Sums of squares for the gap of a qubit chain with a matrix-product ground state

On an infinite chain with the states |0⟩, |1⟩, Ω has amplitudes ⋯A(s₁)A(s₂)⋯, where
A(0) = [[2,−1], [−1,2]]
A(1) = [[1,−1], [2,1]]
In H = Σhᵢ, each h projects 3 adjacent sites on the kernel of their density matrix in Ω. Bound the bulk gap Δ.

All bounds are rounded outwards (lower ones down, upper ones up). The percentage width comes from the printed bounds, as does the percentage after “at least”, which is rounded down.

The entries of A(s₁)A(s₂)A(s₃) give the 3-site states that occur in Ω:
(1,1): 14|000⟩ − 3|001⟩ + 3|010⟩ − 6|011⟩ + 9|100⟩ − 3|101⟩ − 5|111⟩
(1,2): −13|000⟩ − 9|001⟩ − 6|010⟩ − 3|011⟩ − 9|100⟩ − 6|101⟩ − 3|110⟩ − |111⟩
(2,1): −13|000⟩ + 6|001⟩ + 3|010⟩ + 9|011⟩ + 6|100⟩ + 3|101⟩ + 9|110⟩ + 2|111⟩
(2,2): 14|000⟩ + 9|001⟩ + 3|010⟩ − 3|100⟩ − 3|101⟩ − 6|110⟩ − 5|111⟩
They span 4 of 8 dimensions. Products of length 2 span all 2×2 matrices and 3 sites have exactly 4 zero-energy states. So on any longer stretch those differ only by their end indices, and Ω is the infinite chain's only one. The range of h is the orthogonal complement, spanned by these vectors:
|001⟩ − 2|011⟩ − |100⟩ + 2|110⟩
|001⟩ − 6|010⟩ + |011⟩ + 2|100⟩ + 2|101⟩ − |110⟩ − 3|111⟩
2|001⟩ − |010⟩ − |011⟩ + 2|100⟩ − 5|101⟩ − |110⟩ + 6|111⟩
3|000⟩ − 2|001⟩ − |010⟩ + 4|011⟩ − 2|100⟩ − 4|101⟩ + 4|110⟩ + 3|111⟩

The transfer map E(X) = ΣA(s)XA(s)ᵀ is [[5,−3,−3,2], [0,5,−1,−3], [0,−1,5,−3], [5,0,0,5]] on X₁₁,X₁₂,X₂₁,X₂₂. From (x − 6)(x − 10)(x² − 4x + 15) = 0 its top eigenvalue is λ = 10, with left eigenvector L = [[2,−1], [−1,2]] and right R = [[2,−1], [−1,2]]. The next in modulus is 6, so the correlation length is 1.96.

One site has density matrix [[82,15], [15,18]]/100. A single mode Σₓe^(ikx)(Oₓ − ⟨O⟩)Ω is orthogonal to Ω, so Δ is at most its energy f/S, where f and S are the Fourier sums over all x of ⟨O₀†HOₓ⟩ and of the connected Cₓ = ⟨O₀†Oₓ⟩. Cₓ and S come from unrounded values. Leaving out each O that repeats a bound:
O | ⟨O⟩ | C₀, C₁, C₂ | f | k | S | Δ ≤
|0⟩⟨0| | 41/50 | 369/2500, 36/625, 9/625 | 0.223 + 0.0998 cos k + 0.000114 cos 2k | 0 | 0.278 | 1.17
|0⟩⟨1| | 3/20 | 63/400, 81/2000, 0.0567 | 0.1645 − 0.09084 cos k + 0.04197 cos 2k | 0 | 72/125 | 0.201
|1⟩⟨0| | 3/20 | 319/400, 81/2000, 0.0567 | 0.928 − 0.690 cos k + 0.166 cos 2k | 0 | 152/125 | 0.333
Optimizing a plane wave of one tensor B that replaces the A's on 1, 2, 3, 4, 5, 6 sites (4, 8, 16, 32, 64, 128 parameters, 0.1 s) gives Δ ≤ 0.0671, 0.06636, 0.06617, 0.06613, 0.06612, 0.06612 at k = 0.

A short certificate, checked exactly, is M = 0.26{h₁,h₂} + 0.48{h₂,h₃} + 0.26{h₃,h₄} + 0.5{h₁,h₃} + 0.5{h₂,h₄} + {h₁,h₄} + 0.11h₁ + 0.38h₂ + 0.375h₃ + 0.108h₄ ≥ 0, with h² = h. The anticommutators have total weight 1 at each distance up to 3, as in H², and farther terms commute and have products ≥ 0. So the translates of M add up to at most H² − 0.027H, and Δ ≥ 0.027.

Lower bounds. Let εₘ be the least nonzero level of m consecutive terms with open ends. Terms more than 2 apart commute, so their products are ≥ 0, and ‖h‖ ≤ 1. Squaring the block and adding its translates, as Knabe did, then gives Δ ≥ (mεₘ − 2²)/(m − 2), which no length below makes positive. More flexibly, a semidefinite program makes Σᵢⱼhᵢhⱼ/(m − |i − j|) − γΣhᵢ/m + Y⊗1 − 1⊗Y ≥ 0 on the block, where Y acts on the excited states of m − 1 terms, within each class of strings that they connect. Over all translates Y cancels and only distant products are missing, so H² ≥ γH and Δ ≥ γ.
m | largest matrix | εₘ ≥ | unknowns in Y | γ | seconds
3 | 32 | 0.2078 | 78 | 0.0473 | 0.02
4 | 64 | 0.1514 | 406 | 0.0621 | 0.1
5 | 128 | 0.1243 | 1830 | 0.0651 | 3
6 | 256 | 0.1090 | 7750 | 0.06581 | 68
7 | 512 | 0.0993 | – | not run | 0.2

What mattered at m = 5. Each version of that inequality is limited by a worst block state (uncertified), whose products at distance 0, 1, … add up to about the best γ, in units of its energy. With Y = 0 it has 7, 25, 36, 25, 7% of its energy on successive terms, whereas Y forces equal shares.
version | products by distance | γ
Y = 0 | 1.000, −1.188, 0.130, 0.005, 0.0003 | none
no products beyond distance 2 | 1.0000, −1.0894, 0.1408 | 0.0514
full | 1.0000, −1.0789, 0.1385, 0.0047, 0.0009 | 0.0651

So 0.06581 ≤ Δ ≤ 0.06612, a width of 0.47% of the upper bound. The level ε₇ exceeds Δ by at least 50%. A ring of 14 sites has gap 0.0661 (uncertified).